Four estimates tested against bounds for Rydberg atoms with blockade on a graph of six sites and nine bonds

The bonds ⟨ij⟩ are 1–2, 2–3, 2–4, 2–5, 2–6, 3–6, 4–5, 4–6, 5–6. Each atom is 0 or 1 (excited, at energy δ), and bonded atoms are never both excited. Each allowed flip has amplitude −g. On which side of the lowest eigenvalue E₀ do the usual estimates from three moments of a state φ fall?
  (a) g = 2; δ = −1 on site 6, 0 on sites 1, 3 and −4 elsewhere; φ is built from a configuration of lowest energy
  (b) g = 1; δ = 4; φ is built from a configuration of lowest energy

Bounds are rounded outwards (lower ones down, upper ones up), while estimates and Ritz values are rounded to the nearest. Percentages come from the rounded numbers as printed.

(a) No off-diagonal element is positive, so by Perron–Frobenius some ground state is nonnegative and has every symmetry. Up to the site permutation (4 5), the amplitudes (with their weights) are ψ₁ on 000000 (1), ψ₂ on 100000 (1), ψ₃ on 010000 (1), ψ₄ on 001000 (1), ψ₅ on 000100 (2), ψ₆ on 000001 (1), ψ₇ on 101000 (1), ψ₈ on 100100 (2), ψ₉ on 100001 (1), ψ₁₀ on 001100 (2), ψ₁₁ on 101100 (2). The weight w counts the configurations that share an amplitude. H is symmetric for the squared norm Σ wψ², and ⟨H⟩ = Σ wψ(Hψ)/Σ wψ². On the amplitudes, H acts as
  (Hψ)₁ = −2ψ₂ − 2ψ₃ − 2ψ₄ − 4ψ₅ − 2ψ₆
  (Hψ)₂ = −2ψ₁ − 2ψ₇ − 4ψ₈ − 2ψ₉
  (Hψ)₃ = −2ψ₁ − 4ψ₃
  (Hψ)₄ = −2ψ₁ − 2ψ₇ − 4ψ₁₀
  (Hψ)₅ = −2ψ₁ − 4ψ₅ − 2ψ₈ − 2ψ₁₀
  (Hψ)₆ = −2ψ₁ − ψ₆ − 2ψ₉
  (Hψ)₇ = −2ψ₂ − 2ψ₄ − 4ψ₁₁
  (Hψ)₈ = −2ψ₂ − 2ψ₅ − 4ψ₈ − 2ψ₁₁
  (Hψ)₉ = −2ψ₂ − 2ψ₆ − ψ₉
  (Hψ)₁₀ = −2ψ₄ − 2ψ₅ − 4ψ₁₀ − 2ψ₁₁
  (Hψ)₁₁ = −2ψ₇ − 2ψ₈ − 2ψ₁₀ − 4ψ₁₁

φ = (0, 0, 1, 0, 0, 0, 0, 0, 0, 0, 0) has Hφ = (−2, 0, −4, 0, 0, 0, 0, 0, 0, 0, 0) and H²φ = (8, 4, 20, 4, 4, 4, 0, 0, 0, 0, 0). Its means of H, H² and H³ are −4, 20, −96, so its energy is η = −4, with variance σ² = 4 and third central moment κ = 16. In the span of φ and Hφ, the Ritz values are η + y ± √(y² + σ²) with y = κ/(2σ²), here −2 ± √(4 + 4) ≈ −4.828, 0.828, and φ's squared overlap with the lower state is p = [1 + y/√(y² + σ²)]/2 ≈ 0.854.

For any positive ψ, the lowest level is a weighted average of the entry-by-entry ratios Hψ/ψ, as the overlap of ψ with that nonnegative ground state shows. So the least ratio is a lower bound (Barta), while ⟨H⟩ is an upper bound. ψ = (49, 45, 18, 42, 57, 15, 41, 56, 14, 55, 55) gives Hψ = (−468, −432, −170, −400, −548, −141, −394, −538, −134, −528, −524), with ratios of about −9.55, −9.6, −9.44, −9.52, −9.61, −9.4, −9.61, −9.61, −9.57, −9.6, −9.53. The least gives E₀ ≥ −548/57 ≥ −9.6141, and ⟨H⟩ = (−22932 − 19440 − 3060 − 16800 − 62472 − 2115 − 16154 − 60256 − 1876 − 58080 − 57640)/(2401 + 2025 + 324 + 1764 + 6498 + 225 + 1681 + 6272 + 196 + 6050 + 6050) ≤ −9.5808.

Hence −9.6141 ≤ E₀ ≤ −9.5808, a gap of 0.60% of the trial energy's depth below the best unsymmetrized configuration (at −4). Numerically (uncertified) E₀ ≈ −9.5811, so the lower bound has over 99% of the slack.

Set against that enclosure, the estimates from φ (with the Ritz values and p unrounded) are
  Weinstein, η − σ: −6.000, above E₀
  Temple, η − σ²/(β − η) with the upper Ritz value for β: −4.828, above E₀
  Davidson, which multiplies the lower Ritz value's gain on η by 2 − p: −4.950, above E₀
  connected moments, η − σ⁴/κ: −5.000, above E₀
Temple's formula has returned the lower Ritz value, an upper bound: it needs a β that is at most the second level. Weinstein's interval η ± σ always holds some level, but here not the lowest.

(b) Now
  (Hψ)₁ = −ψ₂ − ψ₃ − ψ₄ − 2ψ₅ − ψ₆
  (Hψ)₂ = −ψ₁ + 4ψ₂ − ψ₇ − 2ψ₈ − ψ₉
  (Hψ)₃ = −ψ₁ + 4ψ₃
  (Hψ)₄ = −ψ₁ + 4ψ₄ − ψ₇ − 2ψ₁₀
  (Hψ)₅ = −ψ₁ + 4ψ₅ − ψ₈ − ψ₁₀
  (Hψ)₆ = −ψ₁ + 4ψ₆ − ψ₉
  (Hψ)₇ = −ψ₂ − ψ₄ + 8ψ₇ − 2ψ₁₁
  (Hψ)₈ = −ψ₂ − ψ₅ + 8ψ₈ − ψ₁₁
  (Hψ)₉ = −ψ₂ − ψ₆ + 8ψ₉
  (Hψ)₁₀ = −ψ₄ − ψ₅ + 8ψ₁₀ − ψ₁₁
  (Hψ)₁₁ = −ψ₇ − ψ₈ − ψ₁₀ + 12ψ₁₁

φ = (1, 0, 0, 0, 0, 0, 0, 0, 0, 0, 0) has Hφ = (0, −1, −1, −1, −1, −1, 0, 0, 0, 0, 0) and H²φ = (6, −4, −4, −4, −4, −4, 2, 2, 2, 2, 0). Its means of H, H² and H³ are 0, 6, 24, so η = 0, with σ² = 6 and κ = 24. The Ritz values are 2 ± √(4 + 6) ≈ −1.162, 5.162, and p ≈ 0.816.

ψ = (57, 14, 11, 13, 12, 12, 4, 3, 3, 3, 1) gives Hψ = (−74, −14, −13, −15, −15, −12, 3, −3, −2, −2, 2), with ratios of about −1.30, −1, −1.18, −1.15, −1.25, −1, 0.75, −1, −0.67, −0.67, 2. The least gives E₀ ≥ −74/57 ≥ −1.2983, and ⟨H⟩ = (−4218 − 196 − 143 − 195 − 360 − 144 + 12 − 18 − 6 − 12 + 4)/(3249 + 196 + 121 + 169 + 288 + 144 + 16 + 18 + 9 + 18 + 2) = −2638/2115 ≤ −1.2472.

Hence −1.2983 ≤ E₀ ≤ −1.2472, a gap of 4.1% of the trial energy's depth below the best unsymmetrized configuration (at 0). Numerically E₀ ≈ −1.2520, so the lower bound has 91% of the slack.

Set against that enclosure, the estimates from φ (with the Ritz values and p unrounded) are
  Weinstein: −2.449, below E₀
  Temple: −1.162, above E₀
  Davidson: −1.376, below E₀
  connected moments: −1.500, below E₀